Energy bounds for the spin-½ Heisenberg chain with bonds from the substitution A → AAB, B → BAA

An infinite chain has spins Sₙ of length ½ (ħ = 1). A bond of type A adds 0.5 Sₙ·Sₙ₊₁ to H, and one of type B adds Sₙ·Sₙ₊₁. The letters are those of the infinite word that A → AAB, B → BAA generates. Bound the ground-state energy per site, e.

Bounds are rounded outwards (lower ones down, upper ones up). Gaps come from the printed bounds.

The word begins AABAABBAAAABAABBAABAAAAB. The letter counts transform by [[2, 2], [1, 1]], with leading eigenvalue 3, so A and B have frequencies 2/3 and 1/3. Counting longer words in the substituted ones gives theirs likewise. Share each term equally among the windows of three spins that hold it. H is the sum of the windows' operators, so e is at least the mean of their lowest levels.

bonds | frequency | operator | lowest level
AA | 5/12 | 0.25 S₁·S₂ + 0.25 S₂·S₃ | −0.25
AB | 1/4 | 0.25 S₁·S₂ + 0.5 S₂·S₃ | −(3 + 2√3)/16 ≈ −0.4040
BA | 1/4 | 0.5 S₁·S₂ + 0.25 S₂·S₃ | −(3 + 2√3)/16 ≈ −0.4040
BB | 1/12 | 0.5 S₁·S₂ + 0.5 S₂·S₃ | −0.5

So e ≥ −0.3479.

On four spins equal shares give −0.3655. Shares may depend on the word, if they still add up along the chain. These optimized and rounded ones do better:

bonds | frequency | operator | lowest level
AAA | 1/6 | 0.1 S₁·S₂ + 0.3 S₂·S₃ + 0.1 S₃·S₄ | −(5 + 2√7)/40 ≈ −0.2573
AAB | 1/4 | 0.1 S₁·S₂ + 0.1 S₂·S₃ | −0.1
ABA | 1/6 | 0.3 S₁·S₂ + S₂·S₃ + 0.3 S₃·S₄ | −(4 + √19)/10 ≈ −0.8359
ABB | 1/12 | 0.3 S₁·S₂ + 0.7 S₂·S₃ + 0.3 S₃·S₄ | −(13 + 2√43)/40 ≈ −0.6529
BAA | 1/4 | 0.1 S₂·S₃ + 0.1 S₃·S₄ | −0.1
BBA | 1/12 | 0.3 S₁·S₂ + 0.7 S₂·S₃ + 0.3 S₃·S₄ | −(13 + 2√43)/40 ≈ −0.6529

So e ≥ −0.3411.

On five spins equal shares give −0.3334. These optimized and rounded ones do better:

bonds | frequency | operator | lowest level
AAAA | 1/12 | 0.05 S₁·S₂ + 0.2 S₂·S₃ + 0.2 S₃·S₄ + 0.05 S₄·S₅ | −(5 + 2√5)/40 ≈ −0.2368
AAAB | 1/12 | 0.05 S₁·S₂ + 0.2 S₂·S₃ + 0.1 S₃·S₄ + 0.05 S₄·S₅ | −0.2004
AABA | 1/6 | 0.05 S₁·S₂ + 0.2 S₂·S₃ + 0.45 S₃·S₄ + 0.15 S₄·S₅ | −0.4157
AABB | 1/12 | 0.05 S₁·S₂ + 0.1 S₂·S₃ + 0.15 S₃·S₄ + 0.1 S₄·S₅ | −0.1881
ABAA | 1/6 | 0.15 S₁·S₂ + 0.45 S₂·S₃ + 0.2 S₃·S₄ + 0.05 S₄·S₅ | −0.4157
ABBA | 1/12 | 0.25 S₁·S₂ + 0.7 S₂·S₃ + 0.7 S₃·S₄ + 0.25 S₄·S₅ | −0.8912
BAAA | 1/12 | 0.05 S₁·S₂ + 0.1 S₂·S₃ + 0.2 S₃·S₄ + 0.05 S₄·S₅ | −0.2004
BAAB | 1/6 | 0.05 S₁·S₂ + 0.1 S₂·S₃ + 0.1 S₃·S₄ + 0.05 S₄·S₅ | −(2 + √13)/40 ≈ −0.1401
BBAA | 1/12 | 0.1 S₁·S₂ + 0.15 S₂·S₃ + 0.1 S₃·S₄ + 0.05 S₄·S₅ | −0.1881

So e ≥ −0.3207.

From above, cut the chain into blocks in symmetrized ground states, so that cut bonds average to zero. For example, open blocks have ground energies −0.375 for A, −0.750 for B, −0.808 for AAA, −1.161 for AAB, −1.000 for ABA and −1.286 for ABB. Optimized cuts give e ≤ −0.24999 for blocks of up to 2 spins, −0.286 for 4, −0.294 for 6, −0.295 for 8, −0.297 for 10, −0.299 for 12 and −0.300 for 14. With up to six, the main blocks are AAABA (25% of the spins), BAABB (25%) and BBAAA (17%). After 6 substitutions A and B become blocks of 729 and 729 spins that tile the chain with the frequencies of A and B. On them, matrix-product states of bond dimension 16 have energies of at most −222.26 and −222.15, so the mean energy over the mean length gives e ≤ −0.3048.

In the optimized lower bounds below, each window may pass to the next any operator on their common spins, which can beat the shares printed above. A gap is the distance to −0.3048, as a fraction of |e| ≈ 0.3048.

spins | words | equal shares | gap | optimized | gap | time
3 | 4 | −0.3479 | 14% | −0.3479 | 14% | 0.1 s
4 | 6 | −0.3655 | 20% | −0.340 | 12% | 0.2 s
5 | 9 | −0.3334 | 9.4% | −0.320 | 5.0% | 0.5 s
6 | 12 | −0.341 | 12% | −0.317 | 4.0% | 1 s
7 | 15 | −0.327 | 7.3% | −0.3108 | 2.0% | 2 s
8 | 18 | −0.330 | 8.3% | −0.3106 | 1.9% | 14 s

Hence −0.3106 ≤ e ≤ −0.3048. The lower bound comes from the optimized windows of eight spins in this table, by a separate certificate that is not printed.